Magnetization curves of an Ising model on the centred square lattice, with J₁, J₂, J₂′ and J₃

The infinite centred square lattice consists of the integer points (x, y), of type A where x + y is even and B where it is odd, with metric R² = x² + y². Each site has a spin σ = ±1, and H = Σ J σᵢσⱼ, counting each pair once, with couplings labelled by symmetry class.

class | R² | example | pairs per site
1 | 1 | (0,0) to (1,0), A–B | 2
2 | 2 | (0,0) to (1,1), A–A | 1
2′ | 2 | (1,0) to (0,1), B–B | 1
3 | 4 | (0,0) to (2,0), A–A | 1

Bound the least energy per site E₀ at each magnetization M from 0 to 1, for (J₁, J₂, J₂′, J₃) = (8, 4, 1, 2), (8, 1, −1, 2), (3, 1, 1, 1) and (12, −3, 2, 12).

With spatial averages M = ⟨σ⟩ and C = ⟨σᵢσⱼ⟩, the energy per site is E = 2J₁C₁ + J₂C₂ + J₂′C₂′ + J₃C₃. An inequality that holds in every state of a small cluster can be averaged over all the cluster's symmetry images. That makes it a linear constraint on these moments in any configuration, periodic or not. Below, a, b, c, … are the values on a cluster's sites, in order, and brackets give the classes of their pairs. Coexisting domains of two structures attain the chord between their points (M, E). Kanamori's method proves a chord to be E₀ by writing E minus the chord as a sum of nonnegative terms. Overall M = (M_A + M_B)/2.

For (8, 4, 1, 2), E = 16C₁ + 4C₂ + C₂′ + 2C₃. A search of periodic cells suggests these structures, with moments (M_A, M_B, C₁, C₂, C₂′, C₃):
I: σ = +1 on type A and σ = −1 on type B; (1, −1, −1, 1, 1, 1); M = 0, E = −9
II: σ = −1 only at (0,0), (1,1), (1,3), with periods (2,2), (2,−2) (8-site 2×2 cell); (−1/2, 1, −1/2, 0, 1, 0); M = 1/4, E = −7
III: σ = −1 only at (0,0), with periods (2,0), (0,2) (4-site √2×√2 cell); (0, 1, 0, −1, 1, 1); M = 1/2, E = −1
IV: σ = −1 only at (0,0), with periods (2,2), (2,−2) (8-site 2×2 cell); (1/2, 1, 1/2, 0, 1, 0); M = 3/4, E = 9
V: σ = +1 everywhere; (1, 1, 1, 1, 1, 1); M = 1, E = 23

On the straight row a (0,0), b (1,0), c (2,0) [types ABA; ab, bc in class 1; ac in 3], ⟨(a+b+c)²⟩ = 3 + 4C₁ + 2C₃ ≥ 1, as the sum is odd, so L₁ = 1 + 2C₁ + C₃ ≥ 0.
On the right triangle a (0,0), b (1,0), c (1,1) [types ABA; ab, bc in 1; ac in 2], (a+b+c)² ≥ 1 gives L₂ = 1 + 2C₁ + C₂ ≥ 0.
On the square a (0,0), b (1,0), c (0,1), d (1,1) [types ABBA; ab, ac, bd, cd in 1; ad in 2; bc in 2′], ⟨(a+b+c+d−1)²⟩ = 5 − 4M_A − 4M_B + 8C₁ + 2C₂ + 2C₂′ ≥ 1, so L₃ = 2 − 2M_A − 2M_B + 4C₁ + C₂ + C₂′ ≥ 0.
Chord I–II is exact, as E − (8M − 9) = 2L₁ + 2L₂ + 2L₃ + (1 − C₂′) ≥ 0.
On (0,0), (1,0) [types AB; in class 1], L₄ = ⟨(1−a)(1−b)⟩ = 1 − M_A − M_B + C₁ ≥ 0.
On (1,0), (0,1) [types BB; in class 2′], L₅ = ⟨(1−a)(1−b)⟩ = 1 − 2M_B + C₂′ ≥ 0.
On the centred square a (1,−1), b (0,0), c (1,0), d (2,0), e (1,1) [types AABAA; ac, bc, cd, ce in 1; ab, ad, be, de in 2; ae, bd in 3], ⟨(a+b+2c+d+e−1)²⟩ = 9 − 8M_A − 4M_B + 16C₁ + 8C₂ + 4C₃ ≥ 1, so L₆ = 2 − 2M_A − M_B + 4C₁ + 2C₂ + C₃ ≥ 0.
Chord II–III is exact, as E − (24M − 13) = 8L₄ + L₅ + 2L₆ ≥ 0.
On the square a (1,−1), b (0,0), c (2,0), d (1,1) [types AAAA; ab, ac, bd, cd in 2; ad, bc in 3], ⟨(a+b+c+d−1)²⟩ = 5 − 8M_A + 8C₂ + 4C₃ ≥ 1, so L₇ = 1 − 2M_A + 2C₂ + C₃ ≥ 0.
Chord III–IV is exact, as E − (40M − 21) = 16L₄ + L₅ + 2L₇ + 2(1 − M_B) ≥ 0.
On (0,0), (2,0) [types AA; in class 3], L₈ = ⟨(1−a)(1−b)⟩ = 1 − 2M_A + C₃ ≥ 0.
On (0,0), (1,1) [types AA; in class 2], L₉ = ⟨(1−a)(1−b)⟩ = 1 − 2M_A + C₂ ≥ 0.
Chord IV–V is exact, as E − (56M − 33) = 16L₄ + L₅ + 2L₈ + 4L₉ + 10(1 − M_B) ≥ 0.

So in a field, with energy E − hM, M = 0 for 0 < h < 8, M = 1/4 for 8 < h < 24, M = 1/2 for 24 < h < 40, M = 3/4 for 40 < h < 56 and M = 1 for h > 56. A linear program at fixed M also bounds E₀, starting from the range that the one-site moments leave each term alone (Fréchet's inequalities). The table gives its bound at the M of I, II, III and IV as larger clusters are admitted, and the worst gap there, relative to the 9 by which I beats a random arrangement with the same M, which has E = 0.

M | 0 | 1/4 | 1/2 | 3/4 | gap
each term alone (Fréchet) | −23 | −14 | −5 | 9 | 156%
plus L on ≤ 3 sites | −11 | −9 | −5 | 9 | 44%
plus L on ≤ 4 sites | −9 | −7 | −1 | 9 | 0
plus L on ≤ 5 sites | −9 | −7 | −1 | 9 | 0

For (8, 1, −1, 2), E = 16C₁ + C₂ − C₂′ + 2C₃. The candidates are:
I: M = 0, E = −14
II: M = 1/4, E = −9
VI: σ = −1 only where x − y ≡ 0 mod 4 (4-site cell); (0, 1, 0, 0, 1, −1); M = 1/2, E = −3
IV: M = 3/4, E = 7
V: M = 1, E = 18

Chord I–II is exact, as E − (20M − 14) = 2L₁ + L₂ + 10L₄ + (1 − C₂′) ≥ 0.
Chord II–VI is exact, as E − (24M − 15) = (3/2)L₁ + 11L₄ + (1/2)L₆ + (1/2)(1 − M_B) + (1 − C₂′) ≥ 0.
Chord VI–IV is exact, as E − (40M − 23) = 16L₄ + (1/2)L₇ + (3/2)L₈ + 4(1 − M_B) + (1 − C₂′) ≥ 0.
Chord IV–V is exact, as E − (44M − 26) = 16L₄ + 2L₈ + L₉ + 6(1 − M_B) + (1 − C₂′) ≥ 0.
So M = 0 for 0 < h < 20, M = 1/4 for 20 < h < 24, M = 1/2 for 24 < h < 40, M = 3/4 for 40 < h < 44 and M = 1 for h > 44. At M = 0 the linear program's bound, with Fréchet's inequalities always kept, drops from −14 to −50/3 without L₁. No other single L matters there.

For (3, 1, 1, 1), E = 6C₁ + C₂ + C₂′ + C₃. The candidates are:
I: M = 0, E = −3
VII: σ = −1 only where x − y ≡ 0 mod 3 (6-site cell); (1/3, 1/3, −1/3, 1/3, 1/3, −1/3); M = 1/3, E = −5/3
VI: M = 1/2, E = 0
IV: M = 3/4, E = 4
V: M = 1, E = 9

Chord I–VII is exact, as E − (4M − 3) = L₁ + L₃ ≥ 0.
On a (0,−1), b (1,−1), c (−1,0), d (0,0), e (1,0), f (2,0), g (0,1), k (1,1) [types BABABABA], add these lines, whose means follow the arrows:
  −(b + k) − 3(d + f) → −8M_A
  −c − 2(a + g) − 3e → −8M_B
  2ef + ab + ad + be + cd + de + dg + ek + gk → 10C₁
  bf + fk → 2C₂
  ae + eg → 2C₂′
  bk + df → 2C₃
  af + fg − (bc + ck) → 0, in a further class 4, with R² = 5
Over 2⁸ states the least sum is −8, so L₁₀ = 4 − 4M_A − 4M_B + 5C₁ + C₂ + C₂′ + C₃ ≥ 0.
Chord VII–VI is exact, as E − (10M − 5) = L₄ + L₁₀ ≥ 0.
Chord VI–IV is exact, as E − (16M − 8) = 6L₄ + L₅ + (1/2)L₇ + (1/2)L₈ ≥ 0.
Chord IV–V is exact, as E − (20M − 11) = 6L₄ + L₅ + L₈ + L₉ + 2(1 − M_B) ≥ 0.
So M = 0 for 0 < h < 4, M = 1/3 for 4 < h < 10, M = 1/2 for 10 < h < 16, M = 3/4 for 16 < h < 20 and M = 1 for h > 20. At M = 0 the linear program's bound drops from −3 to −9/2 without L₁ and −5 without L₃. No other single L matters there.

For (12, −3, 2, 12), E = 24C₁ − 3C₂ + 2C₂′ + 12C₃. The candidates are:
VIII: σ = −1 only at (0,0), (1,0), (1,1), (1,2), with periods (2,2), (2,−2) (8-site 2×2 cell); (0, 0, 0, 0, −1, −1); M = 0, E = −14
VII: M = 1/3, E = −37/3
VI: M = 1/2, E = −10
V: M = 1, E = 35

On (0,0), (2,0), (1,1) [types AAA; ac, bc in 2; ab in 3], (a+b−c)² ≥ 1 gives L₁₁ = 1 − 2C₂ + C₃ ≥ 0.
On a (0,0), b (1,0), c (2,0), d (0,1), e (2,1), f (1,2) [types ABABBB], add:
  −2(a + c) → −4M_A
  −(d + e) − 2b → −4M_B
  2(ab + bc) + ad + ce → 6C₁
  bd + be → 2C₂′
  3ac → 3C₃
  ae + cd − (af + cf) → 0, in class 4
Over 2⁶ states the least sum is −5, so L₁₂ = 5 − 4M_A − 4M_B + 6C₁ + 2C₂′ + 3C₃ ≥ 0.
On a (0,0), b (1,0), c (2,0), d (0,1), e (1,1), f (2,1), g (0,2), k (1,2), l (2,2) [types ABABABABA], add:
  −(a + c + g + l) → −4M_A
  −(b + d + f + k) → −4M_B
  ab + ad + bc + be + cf + de + dg + ef + ek + fl + gk + kl → 12C₁
  −(ae + ce + eg + el) → −4C₂
  bd + bf + dk + fk → 4C₂′
  ac + ag + cl + gl → 4C₃
Over 2⁹ states the least sum is −8, so L₁₃ = 2 − M_A − M_B + 3C₁ − C₂ + C₂′ + C₃ ≥ 0.
Chord VIII–VII is exact, as E − (5M − 14) = 9L₁ + (3/4)L₁₁ + (1/4)L₁₂ + (3/2)L₁₃ ≥ 0.
Chord VII–VI is exact, as E − (14M − 17) = (15/2)L₁ + 3L₄ + (3/2)L₁₁ + L₁₂ ≥ 0.
Chord VI–V is exact, as E − (90M − 55) = 24L₄ + 2L₅ + (21/2)L₈ + (3/2)L₁₁ + 17(1 − M_B) ≥ 0.
So M = 0 for 0 < h < 5, M = 1/3 for 5 < h < 14, M = 1/2 for 14 < h < 90 and M = 1 for h > 90. At M = 1/2 the linear program's bound drops from −10 to −13 without L₁₁. No other single L matters there.

The searches whose results were kept took 0.6 s.